Is there a complete gap above band 2 of a tetragonal lattice with space group P4₂2₁2?

An atom in the infinite continuum has H = −∇² + V with

V = −1.5 (cos x cos z + cos y cos z) − 2 sin x sin y cos z − 0.6 (cos x sin 2z − cos y sin 2z).

The coordinates are the phases bᵢ·r of the cell's reciprocal basis, so ∇² = ∂x² + ∂y² + 0.75∂z², with energies in units of ħ²b₁²/2m. Reciprocal vectors G = (h, j, l) have integer entries, and |G|² = h² + j² + 0.75l². Bound Δ = min E₃(k) − max E₂(k), over the whole Brillouin zone of the primitive cell.

Bounds are rounded outwards (lower ones down, upper ones up), and squared distances are rounded up. Percentages and bounds on Δ come from the printed numbers, unless marked “before rounding” or “by slope”.

Term by term V ≥ −(1.5×2 + 2×1 + 0.6×2) = −6.2, and subdividing the cell proves V ≥ v = −3.13. Treated as separate oscillators (uncertified), the wells give no gap above band 2, to the digits shown.

well at (in units of π) | per primitive cell | V | curvatures κ | quanta √(2κ) | lowest level
(0.23, 0.23, 0) | 4 | −3.13 | 0.875, 1.69, 3.78 | 1.32, 1.84, 2.75 | −0.18

Symmetry and time reversal leave 1/16 of the zone, a polyhedron with corners Γ = (0, 0, 0), Z = (0, 0, 1/2), X = (1/2, 0, 0), R = (1/2, 0, 1/2), M = (1/2, 1/2, 0) and A = (1/2, 1/2, 1/2), where |k|² ≤ 11/16. Plane waves up to a cutoff give upper bounds. On the rest H(k) ≥ d(G) = (|G| − |k|max)² − 3.13. If every d exceeds 0.1, subtracting Σ V|G⟩⟨G|V/(d − 0.1) over them (Schur) gives a lower matrix, whose levels below 0.1 are lower bounds at every k. Where a coarse search puts the edges, the two matrices give:

G² up to | waves | least d | E₂ at Γ | E₃ at M
3 | 29 | (√4 − 0.829)² − 3.13 ≈ −1.8 | ≤ −0.472, no lower bound | ≤ 0.158, no lower bound
5.75 | 81 | (√6.75 − 0.829)² − 3.13 ≈ −0.0004 | ≤ −0.661, no lower bound | ≤ −0.092, no lower bound
9.75 | 147 | (√10 − 0.829)² − 3.13 ≈ 2.3 | [−0.691, −0.678] | [−0.156, −0.125]
14.75 | 277 | (√15.75 − 0.829)² − 3.13 ≈ 6.7 | [−0.68218, −0.68164] | [−0.1340, −0.1327]
20 | 455 | (√20.75 − 0.829)² − 3.13 ≈ 10.8 | [−0.681886, −0.681866] | [−0.133395, −0.133332]

With 455 waves, the symmetry points and corners show that Δ ≤ −0.133 + 0.682 = 0.549:

k | levels for V = 0 | lower bands, roughly | E₂ | E₃
Γ | 0, 3/4 (×2) | −0.84 | [−0.682, −0.681] | [0.047, 0.048]
Z | 3/16 (×2), 19/16 (×8) | −0.77 | [−0.768, −0.767] | [0.045, 0.046]
X | 1/4 (×2), 1 (×4) | −0.74 | [−0.743, −0.742] | [−0.042, −0.041]
R | 7/16 (×4) | −0.74 | [−0.737, −0.736] | [−0.071, −0.070]
M | 1/2 (×4) | −0.71 | [−0.710, −0.709] | [−0.134, −0.133]
A | 11/16 (×8) | −0.71 | [−0.708, −0.707] | [−0.117, −0.116]

In between, use that H(k) − |k|² is affine in k. Cut the domain into eight cells and freeze the two lowest states of each centre. Their top Ritz value is at least E₂ and convex in k, so the corners prove E₂ ≤ −0.548:

corners (worst 6 cells) | top Ritz value there
(1/4, 1/4, 1/4), Z, R, A | −0.671, −0.633, −0.659, −0.548
Γ, Z, R, (1/4, 1/4, 1/4) | −0.553, −0.691, −0.593, −0.662
(1/4, 1/4, 1/4), X, R, A | −0.656, −0.621, −0.672, −0.559
(1/4, 1/4, 1/4), X, M, A | −0.655, −0.606, −0.633, −0.572
Γ, X, (1/4, 1/4, 0), (1/4, 1/4, 1/4) | −0.588, −0.632, −0.673, −0.658
Γ, X, (1/4, 0, 1/4), (1/4, 1/4, 1/4) | −0.589, −0.631, −0.690, −0.658

For E₃, cut the domain afresh, and in each cell add to the lower matrix a large multiple of the projector on the centre's two lowest states. That has rank two, so the least eigenvalue μ is still at most E₃. For any point c, μ − |k − c|² is concave in k, so its least value at the corners bounds the whole cell. With rounded entries this gives E₃ ≥ −0.249:

corners (worst 6 cells) | μ there | c | squared distance to c | least difference
(1/4, 1/4, 1/4), X, R, A | −0.088, −0.069, −0.098, −0.189 | (0.5, 0.32, 0.32) | 0.072, 0.180, 0.127, 0.057 | −0.249
(1/4, 1/4, 1/4), X, M, A | −0.080, −0.094, −0.174, −0.156 | (0.5, 0.33, 0.23) | 0.070, 0.149, 0.069, 0.084 | −0.243
(1/4, 1/4, 0), X, M, (1/4, 1/4, 1/4) | −0.070, −0.099, −0.214, −0.067 | (0.5, 0.36, 0) | 0.075, 0.130, 0.020, 0.122 | −0.234
(1/4, 1/4, 1/4), (1/4, 1/4, 1/2), R, A | −0.063, −0.065, −0.125, −0.191 | (0.5, 0.32, 0.5) | 0.115, 0.068, 0.103, 0.033 | −0.228
Γ, Z, R, (1/4, 1/4, 1/4) | 0.018, 0.024, −0.164, −0.069 | (0.35, 0, 0.35) | 0.215, 0.140, 0.040, 0.080 | −0.204
Γ, X, R, (1/4, 1/4, 1/4) | −0.027, −0.085, −0.136, −0.081 | (0.31, 0, 0.31) | 0.169, 0.109, 0.064, 0.069 | −0.200

Conversely, E₂ ≥ −0.681886 at Γ and E₃ ≤ −0.133332 at M, so Δ ≤ 0.548554. The slack is the distance to that, as a share of its size. Now bisect the worst cell repeatedly, each half keeping its parent's bound if that is better. Here the corner values and distances aren't rounded. For comparison, the last column uses only that √(E + 3.13) has slope at most 1 in k, with at least as many cells.

cells | max E₂ ≤ | min E₃ ≥ | Δ ≥ | slack | time | Δ ≥, by slope
3 + 3 | −0.456 | −0.343 | 0.113 | 79% | 1.4 s | −2.438
8 + 8 | −0.548 | −0.246 | 0.302 | 45% | 4.8 s | −1.746
40 + 40 | −0.648 | −0.148 | 0.500 | 8.9% | 28 s | −0.823
200 + 200 | −0.6802 | −0.1334 | 0.5468 | 0.32% | 180 s | −0.165
800 + 200 | −0.681866 | −0.133395 | 0.548471 | 0.015% | 270 s | 0.137

So 0.548471 ≤ Δ ≤ 0.548554, and the gap is complete. Before rounding, the cutoff's uncertainty in the two levels behind the upper bound makes up nearly all of this interval. Discarding the cells whose bounds rule them out puts the maximum within 0.12 of Γ and the minimum within 0.22 of M, up to symmetry, so the gap is indirect.

The same proof at other depths gives:

V scaled by | max E₂ | min E₃ | Δ
0.25 | [0.540, 0.543] | [0.462, 0.465] | [−0.081, −0.075]
0.5 | [0.182, 0.185] | [0.350, 0.352] | [0.165, 0.170]
0.75 | [−0.231, −0.230] | [0.152, 0.154] | [0.382, 0.385]
1 | [−0.681886, −0.681866] | [−0.133395, −0.133332] | [0.548471, 0.548554]

The gap opens between 0.25 and 0.5 times this depth.